Nine strictly correlated electrons in an exponential cloud

In continuous three-dimensional space, nine electrons have a density ρ ∝ exp(−2r). Pairs at distance d repel with w = 1/d. V is the least mean repulsion of any plan, a joint distribution of the 9 positions with density ρ.

Bounds on V are rounded outwards (lower ones down, upper ones up), and percentages come from the printed numbers unless stated otherwise. Each ⟨1/r⟩_k is rounded up.

A simple plan puts electron k in the k-th concentric shell of unit charge, in a random direction. By Newton's theorem it sees the inner ones as central charges, so V ≤ Σ(k − 1)⟨1/r⟩_k ≤ 1·1.45 + 2·1.10 + 3·0.894 + 4·0.750 + 5·0.635 + 6·0.535 + 7·0.438 + 8·0.316 ≤ 21.4.

Upper bounds. The mean number N(r) within r is 1, 2, … at r = 0.578, 0.811, 1.02, 1.23, 1.45, 1.72, 2.06, 2.58. Cut ρ into 1800 thin shells of equal weight, deal them into 200 equally likely configurations, optimize each one's angles and rotate it at random. Placing electrons at N(r) = t, 1 + t, 2 + t, … for 0 < t < 1 gives V ≤ 18.015, the zigzag t, 2 − t, 2 + t, 4 − t, 4 + t, … gives 17.937, and annealing the deal gives 17.926 (5 s).

Lower bounds. Suppose w ≥ g = u(r) + u(r′) + Σ_{l≤L} K_l(r, r′) P_l(cos θ) at all radii and mutual angles θ, where each kernel K_l is positive semidefinite. Summed over all pairs and self-pairs, its term is a sum of squared multipole moments, which average at least those of ρ (zero for l > 0). So V ≥ 8∫ρu + ½∬ρρK₀ − ½Σ∫ρK_l(r, r). A semidefinite program finds g in 18 radial splines, and interval arithmetic checks it everywhere, lowering it slightly where needed. Gaps to the best plan are relative to its repulsion:
L | unknowns | V ≥ | gap | time | g at r = r′ = 1.3
0 | 171 | 13.992 | 22% | 4 s | 0.385
1 | 342 | 17.441 | 2.7% | 7 s | 0.540 + 0.216 cos θ
2 | 513 | 17.846 | 0.45% | 8 s | 0.585 + 0.282 cos θ + 0.082 P₂
3 | 684 | 17.890 | 0.20% | 5 s | 0.605 + 0.316 cos θ + 0.122 P₂ + 0.026 P₃
4 | 855 | no gain | 0.20% | 7 s | 0.604 + 0.316 cos θ + 0.121 P₂ + 0.026 P₃
Terms of g under 0.0005 in size are left out.

So 17.890 ≤ V ≤ 17.926. What follows is uncertified. In the best plan, multipole fluctuations account for 19% of the unrounded gap (l = 1), 17% (l = 2) and 13% (l = 3). The rest is any other l, w − g on the plan's pairs, and discretization.

The bound's derivative approximates the Kantorovich potential v = δV/δρ; a trap −v would balance the repulsion. The last three columns are averages over the best plan, for an electron at r and for the count within r:
r | N(r) | ρ | v − v(3.7) | r² × outward force | distance to nearest neighbour | count's variance
0.3 | 0.21 | 1.6 | 4.29 | 0.10 | 1.0 | 0.17
0.46 | 0.60 | 1.1 | 4.07 | 0.33 | 1.1 | 0.24
0.69 | 1.46 | 0.72 | 3.65 | 0.91 | 1.0 | 0.26
0.88 | 2.33 | 0.49 | 3.27 | 1.54 | 1.1 | 0.34
1.1 | 3.40 | 0.32 | 2.83 | 2.34 | 1.2 | 0.68
1.2 | 3.87 | 0.26 | 2.64 | 2.70 | 1.3 | 0.19
1.4 | 4.77 | 0.17 | 2.28 | 3.40 | 1.3 | 0.82
1.7 | 5.94 | 0.096 | 1.79 | 4.32 | 1.5 | 0.31
1.9 | 6.58 | 0.064 | 1.51 | 4.85 | 1.6 | 0.26
2.3 | 7.54 | 0.029 | 1.04 | 5.69 | 2.0 | 0.25
2.9 | 8.36 | 0.0087 | 0.501 | 6.50 | 2.3 | 0.23
3.7 | 8.80 | 0.0018 | 0 | 7.06 | 3.0 | 0.16

How closely the rounded series for g follow w at r = r′ = 1.3:
θ | w | L = 1 | L = 2 | L = 4
15° | 2.947 | 0.749 | 0.931 | 1.039
30° | 1.486 | 0.727 | 0.880 | 0.962
45° | 1.005 | 0.693 | 0.805 | 0.853
60° | 0.769 | 0.648 | 0.716 | 0.736
75° | 0.632 | 0.596 | 0.625 | 0.628
90° | 0.544 | 0.540 | 0.544 | 0.544
105° | 0.485 | 0.484 | 0.479 | 0.483
120° | 0.444 | 0.432 | 0.434 | 0.442
150° | 0.398 | 0.353 | 0.392 | 0.398
180° | 0.385 | 0.324 | 0.385 | 0.383

Each program's dual is a relaxed pair distribution. In any plan 9 + 2⟨Σ_{i<j} P_l(cos θ)⟩ is a mean square, but these distributions need to keep it nonnegative only for l ≤ L:
l | L = 1 | L = 2 | L = 4 | plan
1 | 0.4 | 0.02 | 0.1 | 0.2
2 | −23 | 2.1 | 1.6 | 1.6
3 | 19 | −9 | 1.8 | 2.7
4 | 29 | 33 | 15 | 21
5 | −2.4 | −2.6 | 16 | 4
6 | −1.2 | 17 | 0.9 | 12

Some of the plan's configurations, as radii and angles from the outermost, with their repulsion before rounding:
3.9 at 0°, 2.4 at 101°, 1.7 at 122°, 1.3 at 57°, 1.2 at 56°, 1.2 at 128°, 1.2 at 128°, 0.81 at 52°, 0.23 at 118°: repulsion 17.7
3.3 at 0°, 2.4 at 95°, 1.7 at 156°, 1.5 at 74°, 1.5 at 73°, 0.98 at 113°, 0.96 at 112°, 0.80 at 25°, 0.35 at 110°: repulsion 17.9
3.1 at 0°, 2.3 at 90°, 1.8 at 164°, 1.6 at 78°, 1.5 at 76°, 0.95 at 111°, 0.88 at 109°, 0.75 at 18°, 0.43 at 112°: repulsion 18.0
2.7 at 0°, 2.2 at 86°, 2.0 at 167°, 1.6 at 78°, 1.6 at 77°, 0.94 at 111°, 0.92 at 111°, 0.65 at 16°, 0.49 at 119°: repulsion 18.1
3.3 at 0°, 2.1 at 88°, 2.0 at 87°, 1.7 at 159°, 1.4 at 69°, 1.1 at 116°, 0.82 at 23°, 0.58 at 105°, 0.55 at 106°: repulsion 17.9